When does a star of 3 + 10 relativistic bosons with masses 1 and 4 collapse?

In the 3D continuum, H = Σ √(pᵢ² + mᵢ²) − GΣ mᵢmⱼ/rᵢⱼ, with ħ = c = 1. The bosons are 3 of mass 1 (A) and 10 of mass 4 (B). Bound G*, the coupling beyond which H has no lower bound.

Final and intermediate bounds are rounded outwards (lower ones down, upper ones up), with each t rounded up. Gaps come from the printed bounds.

1. Sharing out the pairs. By Kato's inequality, √(p² + m²) ≥ |p| ≥ 2/(πr) about any point. Split each pair's attraction between its two ends, and call a particle's total its load. Then H ≥ 0 if G times every load is at most 2/π. In units of G, the strengths total 3 for AA, 720 for BB and 120 for AB.
Split evenly, each A carries (3 + 0.5·120)/3 = 21 and B carries (720 + 0.5·120)/10 = 78. So G* ≥ 2/(π·78) ≥ 0.00816.
If A takes all of AB, each A carries (3 + 120)/3 = 41 and B carries (720)/10 = 72. So G* ≥ 2/(π·72) ≥ 0.00884.

2. A collapsing state. √(p² + m²) ≤ |p| + m, and e^(−ar) has ⟨|p|⟩ = 8a/(3π). Clouds from e^(−ar) and e^(−br) have ⟨1/r₁₂⟩ = ab(a² + 3ab + b²)/(a + b)³, which is 5a/8 at a = b. Put A in a state so wide that only its rest mass counts and B in e^(−λr). The kinetic energy is at most the rest mass plus 80λ/(3π). The attraction is Gλ times 720·5·1/8 = 450. If that wins, ⟨H⟩ → −∞ as λ grows, so G* ≤ 80/(3π·450) ≤ 0.01887.

Result: 0.00884 ≤ G* ≤ 0.01887. Relative to the upper bound, 0.01887, the gaps are 56.8% (even split) and 53.2% (tuned split).

Below collapse, use √(p² + m²) ≥ t|p| + m√(1 − t²) with t ≥ πG·load/2, so that t|p| cancels each load. From above, ⟨√(p² + m²)⟩ ≤ √(⟨p²⟩ + m²). At G = 0.006, t = 0.387, 0.679 puts the lowest energy above 3·√(1 − 0.387²) + 40·√(1 − 0.679²) ≥ 32.13. Step 2's state at λ = 1.1 puts it below 3 + 10·√(1.1² + 4²) − 0.006·1.1·450 ≤ 41.52, against the rest mass 43.

Second case. The bosons are 3 of mass 1 (A) and 10 of mass 10 (B).

1. Sharing out the pairs. In units of G, the strengths total 3 for AA, 4500 for BB and 300 for AB.
Split evenly, each A carries (3 + 0.5·300)/3 = 51 and B carries (4500 + 0.5·300)/10 = 465. So G* ≥ 2/(π·465) ≥ 0.001369.
If A takes all of AB, each A carries (3 + 300)/3 = 101 and B carries (4500)/10 = 450. So G* ≥ 2/(π·450) ≥ 0.001414.

2. A collapsing state. Put A in a state so wide that only its rest mass counts and B in e^(−λr). The kinetic energy is at most the rest mass plus 80λ/(3π). The attraction is Gλ times 4500·5·1/8 = 2812.5. If that wins, ⟨H⟩ → −∞ as λ grows, so G* ≤ 80/(3π·2812.5) ≤ 0.003019.

Result: 0.001414 ≤ G* ≤ 0.003019. Relative to the upper bound, 0.003019, the gaps are 54.7% (even split) and 53.2% (tuned split).

At G = 0.001, t = 0.159, 0.707 puts the lowest energy above 3·√(1 − 0.159²) + 100·√(1 − 0.707²) ≥ 73.68. Step 2's state at λ = 2.9 puts it below 3 + 10·√(2.9² + 10²) − 0.001·2.9·2812.5 ≤ 98.97, against the rest mass 103.

Third case. The bosons are 3 of mass 2 (A) and 10 of mass 3 (B).

1. Sharing out the pairs. In units of G, the strengths total 12 for AA, 405 for BB and 180 for AB.
Split evenly, each A carries (12 + 0.5·180)/3 = 34 and B carries (405 + 0.5·180)/10 = 49.5. So G* ≥ 2/(π·49.5) ≥ 0.01286.
If A takes 0.7 of AB, each A carries (12 + 0.7·180)/3 = 46 and B carries (405 + 0.3·180)/10 = 45.9. So G* ≥ 2/(π·46) ≥ 0.01383.

2. A collapsing state. Put A in e^(−3λr) and B in e^(−4λr). The kinetic energy is at most the rest mass plus 392λ/(3π). The attraction is Gλ times 12·5·3/8 + 405·5·4/8 + 180·3·4·(3² + 3·3·4 + 4²)/7³ ≥ 1419.1. If that wins, ⟨H⟩ → −∞ as λ grows, so G* ≤ 392/(3π·1419.1) ≤ 0.02931.

Result: 0.01383 ≤ G* ≤ 0.02931. Relative to the upper bound, 0.02931, the gaps are 56.1% (even split) and 52.8% (tuned split).

At G = 0.01, t = 0.723, 0.721 puts the lowest energy above 6·√(1 − 0.723²) + 30·√(1 − 0.721²) ≥ 24.93. Step 2's state at λ = 0.22 puts it below 3·√(0.66² + 2²) + 10·√(0.88² + 3²) − 0.01·0.22·1419.1 ≤ 34.47, against the rest mass 36.